Weighted clusters for the spin-1/2 XY model on the doubly decorated diamond lattice, J = (1, 1), Δ = 0

Spins 1/2 sit on the infinite diamond lattice with two extra sites in a row on every bond. Its 3D cell has ten sites (A1, A2, B1 to B8), and B3(0,−1,0) is B3 shifted by (0,−1,0) cells. Each cell's twelve bonds form two symmetry classes:
class 1, J₁ = 1: A1–B1, A1–B2, A1–B5, A1–B7, A2–B3(0,−1,0), A2–B4, A2–B6, A2–B8 (making four-arm stars)
class 2, J₂ = 1: B1–B3, B2–B4, B5–B6(1,0,0), B7–B8(0,0,−1) (making dimers)
H = Σ J (SˣᵢSˣⱼ + SʸᵢSʸⱼ + Δ SᶻᵢSᶻⱼ) counts each bond once, with Δ = 0 and ħ = 1. Bound the ground-state energy per site, e.

Bounds are rounded outwards (lower ones down, upper ones up). Unless stated otherwise, gaps and percentages come from the printed numbers.

Let t₁, t₂ be the means of ⟨SˣSˣ + SʸSʸ⟩ over each class and z₁, z₂ those of ⟨SᶻSᶻ⟩ over each class. Then e = 0.8 t₁ + 0.4 t₂. One bond splits by its total Sᶻ, with levels −0.5, 0.5, 0. Term by term, e ≥ −(6/5) × 0.5 = −0.6000.

Any state bounds e from above. These repeat a unit along the given cell vectors, perhaps with commuting or disjoint gates on top, so that interval arithmetic can evaluate them on the infinite lattice.
optimized unit | repeated by | e ≤
ten unentangled spins | (1,0,0) (0,1,0) (0,0,1) | −0.3 + 10⁻⁶
ten spins with 12 commuting gates exp(−iθSᶻSᶻ), one a bond, in local axes | (1,0,0) (0,1,0) (0,0,1) | −0.3450
one 14-site and one 6-site cluster | (1,0,0) (0,1,2) (0,1,0) | −0.3400
one 10-site cluster joined by two 4-site gates | (1,0,0) (0,1,0) (0,0,1) | −0.3517

For Anderson's cluster bound, spread one cell's total couplings, 8 for t₁, 4 for t₂, 0 for z₁ and 0 for z₂, over the matching terms in a cluster, to make an operator W. Averaged over its symmetry copies, ⟨W⟩ = 10e in the ground state, so e ≥ λ/10 for its lowest eigenvalue λ. The weights can be tuned, and other terms added with weights that cancel over equivalent places, since neither changes that average. These are six of 15 clusters tried with tuned weights, each the best trade-off of bound and simplicity in its size range, except IV, picked as a weaker contrast:
I, A1 with one of its four neighbours and one further site: A1, B1, B3
II, A1 with its four neighbours and two further sites: A1, B1, B3, A2(0,1,0), B2, B5, B7
III, A1 with its four neighbours and four further sites: A1, B1, B2, B5, B7, B3, B4, B6(1,0,0), B8(0,0,−1)
IV, a class-2 bond with its two neighbours and six further sites: B1, B3, A1, A2(0,1,0), B2, B5, B7, B4(0,1,0), B6(0,1,0), B8(0,1,0)
V, A1 with its four neighbours and seven further sites: A1, B1, B3, B2, B5, B7, B4, B6(1,0,0), B8(0,0,−1), A2, A2(1,0,0), A2(0,0,−1)
VI, A1 with its four neighbours and eight further sites: A1, B1, B2, B5, B7, B3, B4, B6(1,0,0), B8(0,0,−1), A2, A2(1,0,0), A2(0,1,0), A2(0,0,−1)

The table has certified lower bounds on e, with the number of free weights in brackets. The gap is from a row's best bound to the best trial state's energy, relative to that energy's magnitude, 0.3517.
cluster | sites | bonds by class | equal weights | tuned weights | added pair terms | added four-site terms | gap | seconds
I | 3 | 1+1 | −0.4473 | none free | none free | not run | 27% | <0.1
II | 7 | 5+1 | −0.3917 | −0.3779 (4) | −0.3723 (8) | −0.3718 (18) | 5.7% | 0.2
III | 9 | 4+4 | −0.3672 | none free | none free | none free | 4.4% | 0.1
IV | 10 | 8+1 | −0.4097 | −0.3736 (2) | −0.3675 (4) | −0.3672 (12) | 4.4% | 0.8
V | 12 | 7+4 | −0.3912 | −0.3643 (6) | −0.3633 (22) | not run | 3.3% | 2
VI | 13 | 8+4 | −0.3860 | −0.3628 (2) | −0.3628 (4) | not run | 3.2% | 2
On VI, tuned weights close 68% of the gap from −0.3860 and added pair terms none.

Number the sites of V from 1 to 12. Each row's terms share its weight evenly.
for | terms | equal weight | mean in a ground state of that W | tuned weight
t₁ | 1–2 | 8/7 | −0.225 | 1.6
t₁ | 1–4, 1–5, 1–6 | 24/7 | −0.293 | 5.6
t₁ | 7–10, 8–11, 9–12 | 24/7 | −0.424 | 0.8
t₂ | 2–3 | 1 | −0.428 | 0.5
t₂ | 4–7, 5–8, 6–9 | 3 | −0.255 | 3.5
z₁ | 1–2 | 0 | −0.039 | 0
z₁ | 1–4, 1–5, 1–6 | 0 | −0.064 | 0
z₁ | 7–10, 8–11, 9–12 | 0 | −0.179 | 0
z₂ | 2–3 | 0 | −0.180 | 0.2
z₂ | 4–7, 5–8, 6–9 | 0 | −0.063 | −0.2
Equal weights let t₁ be −0.424 on 7–10 but −0.225 on the equivalent 1–2. Tuning gives these two terms the weights 0.27 and 1.6, and both means become −0.274 in a mixture of the tuned W's lowest states. For total Sᶻ = 0, 1, 2, 3, 4, W's lowest levels are −3.6429, −3.6181, −3.5140, −3.2047, −2.6738, and no other sector goes below the least of them. With these rounded weights, interval Cholesky factorization proves W ≥ −3.6430, so e ≥ −0.3643.

That optimum still tells apart operators that the lattice makes equivalent. Added terms equalize the sets (a), (b) and (c) in turn, each the best of up to four tried, using four of the 16 further free weights.
set | added terms | mean just before its turn | weight
(a) | Sᶻ₃Sᶻ₁₀, Sᶻ₃Sᶻ₁₁, Sᶻ₃Sᶻ₁₂ | −0.027 | −0.4
(a) | Sᶻ₈Sᶻ₁₀, Sᶻ₉Sᶻ₁₀, Sᶻ₇Sᶻ₁₁, Sᶻ₉Sᶻ₁₁, Sᶻ₇Sᶻ₁₂, Sᶻ₈Sᶻ₁₂ | −0.010 | 0.4
(b) | SˣSˣ + SʸSʸ on 3–7, 3–8, 3–9 | 0.211 | 0.3
(b) | SˣSˣ + SʸSʸ on 7–8, 7–9, 8–9 | 0.196 | −0.3
(c) | Sᶻ₂Sᶻ₇, Sᶻ₂Sᶻ₈, Sᶻ₂Sᶻ₉ | −0.008 | 0.2
(c) | Sᶻ₃Sᶻ₅, Sᶻ₃Sᶻ₆, Sᶻ₃Sᶻ₄ | −0.013 | −0.3
(c) | Sᶻ₄Sᶻ₈, Sᶻ₄Sᶻ₉, Sᶻ₅Sᶻ₉, Sᶻ₅Sᶻ₇, Sᶻ₆Sᶻ₇, Sᶻ₆Sᶻ₈ | −0.008 | 0.1
The ten earlier weights are now 1.5, 5.6, 0.9, 0.8, 3.2, 0.3, −0.3, 0, −0.3, 0.3. With this rounding, W ≥ −3.6360, so e ≥ −0.3636, a gain of 0.0007. With unrounded weights, the three steps bring 64%, 25% and 11% of the gain. The table's −0.3633 comes from a separate certificate, with all 22 free weights tuned to seven decimals.

The best lower bound is the table's entry for VI with tuned weights, whose certificate isn't printed. So −0.3628 ≤ e ≤ −0.3517, which is 0.0517 to 0.0628 below the unentangled state's −0.3. Quantum Monte Carlo on 640 sites at temperature 1/40 gives an uncertified −0.3544 ± 0.0001, 76% of the way from the lower bound to the upper.
uncertified mean | optimum of cluster VI | best trial state | difference × coefficient in e
t₁ | −0.2739 | −0.2637 | 0.0082
t₂ | −0.3590 | −0.3518 | 0.0029
z₁ | −0.0589 | −0.0536 | 0.0000
z₂ | −0.1207 | −0.1142 | 0.0000
The last column adds up to 0.0111, which is cluster VI's gap.

Retuning cluster V, without added terms, at other values of Δ gives these bounds, beside its uncertified means:
Δ | e ≥ | t₁ | t₂ | z₁ | z₂
−0.6 | −0.3175 | −0.28 | −0.32 | −0.04 | −0.07
−0.4 | −0.3305 | −0.28 | −0.33 | −0.05 | −0.09
−0.2 | −0.3462 | −0.28 | −0.35 | −0.05 | −0.11
0.2 | −0.3847 | −0.27 | −0.37 | −0.07 | −0.14
0.4 | −0.4073 | −0.26 | −0.38 | −0.07 | −0.15
0.8 | −0.4592 | −0.24 | −0.38 | −0.09 | −0.17
Used as a trial state at another Δ, the original ground state has energy e + (0.8 z₁ + 0.4 z₂)(Δ), which can't be below that row's bound. Since e ≤ −0.3517, Δ = 0.8 gives 0.8 z₁ + 0.4 z₂ ≥ (−0.4592 + 0.3517)/0.8 ≥ −0.135 and Δ = −0.6 gives 0.8 z₁ + 0.4 z₂ ≤ (−0.3175 + 0.3517)/(−0.6) ≤ −0.057.